A two-dimensional donor with Rashba coupling, in a Zeeman field

In effective atomic units, H = ½p² + 2(σ_xp_y − σ_yp_x) − 2σ_z − 1/r, with Pauli matrices σ. Enclose E, the lowest level with J_z = L_z + σ_z/2 = 1/2, in the 2D continuum.

Bounds, including intermediate ones, are rounded outwards (lower ones down, upper ones up), and each ε up to which W ≥ 0 is proved is rounded down. Gaps and percentages come from the printed numbers.

Without the attraction, H₀ has the lowest band ½p² − √((2p_y)² + (2p_x)² + 2²). At its minimum the spin makes an angle with the field whose cosine is 0.5, and the energy is E₀ = −2²/2 − 2²/8 = −2.5.

Absorbing the coupling into a matrix gauge field costs at most (4 + 4)/2, so the diamagnetic inequality gives E ≥ −2 − 4 − 2 = −8. Giving 0.25p² to the attraction puts its lowest level in this sector, n = 1/2, at −2/0.5. Then the band of H₀ − 0.25p² starts at −2²/1 − 0.5·2²/8 = −4.25. Together, E ≥ −8.250. From above, the trial function e^(−λr) with n, m, spin = 1/2, 0, ↑ has ⟨H⟩ = 0.5λ² − 2λ − 2, and λ = 2 gives E ≤ −4.

To prove E ≥ ε, show that H − ε has no negative eigenvalue. For a share t of the kinetic energy, write H − ε = [t(p² + λ²)/2 − 1/r] + W. The bracket is diagonal in the Sturmians, which are Coulomb functions with the common exponent λ and ⟨1/r⟩ = 1. Its entries are tλn − 1, with n = radial nodes + |m| + ½, so only the first few are negative. If W ≥ 0, then W ≥ WP(PWP)⁻¹PW for any projector P (Aronszajn), and with P on a few Sturmians that leaves a finite matrix. For one function φ, with w = ⟨s, Wφ⟩ on each Sturmian s, the determinant changes sign, so that one negative eigenvalue is lifted, if ⟨φ, Wφ⟩ + Σw²/(tλn − 1) < 0. Sturmians left out of a table have w = 0.

Take t = 0.433, λ = 3.5 and ε = −6.49. Then the band of H₀ − 0.2165p² starts at −2²/1.134 − 0.567·2²/8 ≥ −3.81084. That is at least ε + tλ²/2 = −3.837875, so W ≥ 0. For the single Sturmian φ with n, m, spin = 1/2, 0, ↑,
  Wφ = [0.99225/r + 0.365 + 2(σ_xp_y − σ_yp_x) − 2σ_z]φ.
The table has each operator's element between s and φ at λ = 1. By scaling, w is their sum with the weights 0.365/3.5 ≈ 0.10429, 2 and −2/3.5 ≈ −0.57143, plus 0.99225 for s = φ.
s (n, m, spin) | overlap | σ_xp_y − σ_yp_x | σ_z | w | tλn − 1 | w²/(tλn − 1)
1/2, 0, ↑ | 1/2 | 0 | 1/2 | 0.75868 | −0.24225 | −2.3760
3/2, 0, ↑ | −1/2 | 0 | −1/2 | 0.23357 | 1.27325 | 0.042847
3/2, 1, ↓ | 0 | √2/2 | 0 | 1.4142 | 1.27325 | 1.5708
The last column and ⟨φ, Wφ⟩ = 0.75868 add up to −0.0037 < 0. That lifts the bracket's only negative entry, so E ≥ −6.49.

A mixture φ = Σ c·s does better, at t = 0.34, λ = 4 and ε = −6.09. Then the band of H₀ − 0.17p² starts at −2²/1.32 − 0.66·2²/8 ≥ −3.36031. That covers ε + tλ²/2 = −3.37. With ⟨X⟩ for ⟨s, Xφ⟩ at λ = 4,
  w = ⟨s, Wφ⟩ = 2.64·n·c − 1.91⟨1⟩ + 2⟨σ_xp_y − σ_yp_x⟩ − 2⟨σ_z⟩.
s (n, m, spin) | c | ⟨1⟩ | ⟨σ_xp_y − σ_yp_x⟩ | ⟨σ_z⟩ | w | tλn − 1 | w²/(tλn − 1)
1/2, 0, ↑ | 20 | 2.7500 | −3.5355 | 2.7500 | 8.5765 | −0.32 | −229.86
3/2, 0, ↑ | −2 | −3.2500 | 0 | −3.2500 | 4.7875 | 1.04 | 22.039
3/2, 1, ↓ | −5 | −1.87500 | 14.1421 | 1.87500 | 8.3155 | 1.04 | 66.488
5/2, 0, ↑ | 0 | 0.50000 | 3.5355 | 0.50000 | 5.1160 | 2.4 | 10.906
5/2, 1, ↓ | 0 | 1.0825 | −2.4495 | −1.0825 | −4.8016 | 2.4 | 9.6064
Here Σ cw = 120.4 and the last column sums to −120.8. Their total is negative, so E ≥ −6.09.

Now P takes all Sturmians with n ≤ N. The upper bound is Rayleigh–Ritz's in the same shells, with its own λ, and both are checked in interval arithmetic.
N | functions | λ | t | lower | upper | gap/binding | seconds, given λ
1/2 | 1 | 3.5 | 0.433 | −6.49 | −4.0 | 0.71 | 0.01
3/2 | 3 | 3.5 | 0.397 | −6.062 | −5.88 | 0.052 | 0.01
5/2 | 5 | 4 | 0.335 | −6.0216 | −5.995 | 0.0076 | 0.01
9/2 | 9 | 3 | 0.457 | −6.013984 | −6.01365 | 9.5e-5 | 0.01
13/2 | 13 | 3 | 0.457 | −6.0138898 | −6.0138854 | 1.3e-6 | 0.01
19/2 | 19 | 3 | 0.45 | −6.0138887544 | −6.0138887472 | 2.0e-9 | 0.009
The binding energy obeys 3.5138887472 ≤ E₀ − E ≤ 3.5138887544, and relative gaps use its lower end. The earlier lower bounds fall short of the best upper one by 57% (diamagnetic inequality), 64% (shared kinetic energy), 14% (one-function projection) and 2.2% (mixture).

Perturbation theory from −2 adds −2 at first order, and −4 (|m| = 1) at second order. Its total, −8.00, is below the best lower bound by 57% of the binding energy.

At N = 9/2 and λ = 3, a small t leaves more Sturmians with tλn < 1, and a large t makes W ≥ 0 fail sooner:
t | 1/(tλ) | W ≥ 0 is proved up to ε = | lower
0.05 | 6.67 | −2.806 | none found
0.1 | 3.33 | −3.123 | −6.0182
0.3 | 1.11 | −4.558 | −6.01434
0.457 | 0.729 | −6.012 | −6.013984
0.72 | 0.463 | −10.523 | −10.53

The best Ritz function's moments (uncertified), with the first trial's in brackets, are ⟨1/r⟩ ≈ 5.20 (4.00), ⟨r⟩ ≈ 0.354 (0.500), ⟨σ_xp_y − σ_yp_x⟩ ≈ −2.18 (0) and ⟨σ_z⟩ ≈ 0.618 (1.00). The weights of abs(m) = 0 and 1 are 0.8091 and 0.1909.

Other levels, bounded the same way:
sector | level | lower | upper | level − E ≥ | ≤
J_z = −1/2 | 1 | −4.7706 | −4.7705 | 1.2432 | 1.2434
J_z = 3/2 | 1 | −3.4941 | −3.4940 | 2.5197 | 2.5199
J_z = −3/2 | 1 | −3.2834 | −3.2832 | 2.7304 | 2.7307

The sector's lowest level of H + gσ_z is concave in g, and its slope is the mean ⟨σ_z⟩. So the chords between lower bounds at ±g and E ≤ −6.0138887472 enclose that mean.
g | lower at g | lower at −g | mean ≥ | ≤
0.6 | −5.6635449958 | −6.4031235849 | 0.583 | 0.649
0.06 | −5.9769897629 | −6.0511759875 | 0.6149 | 0.6215
0.006 | −6.0101812700 | −6.0176001211 | 0.61791 | 0.61857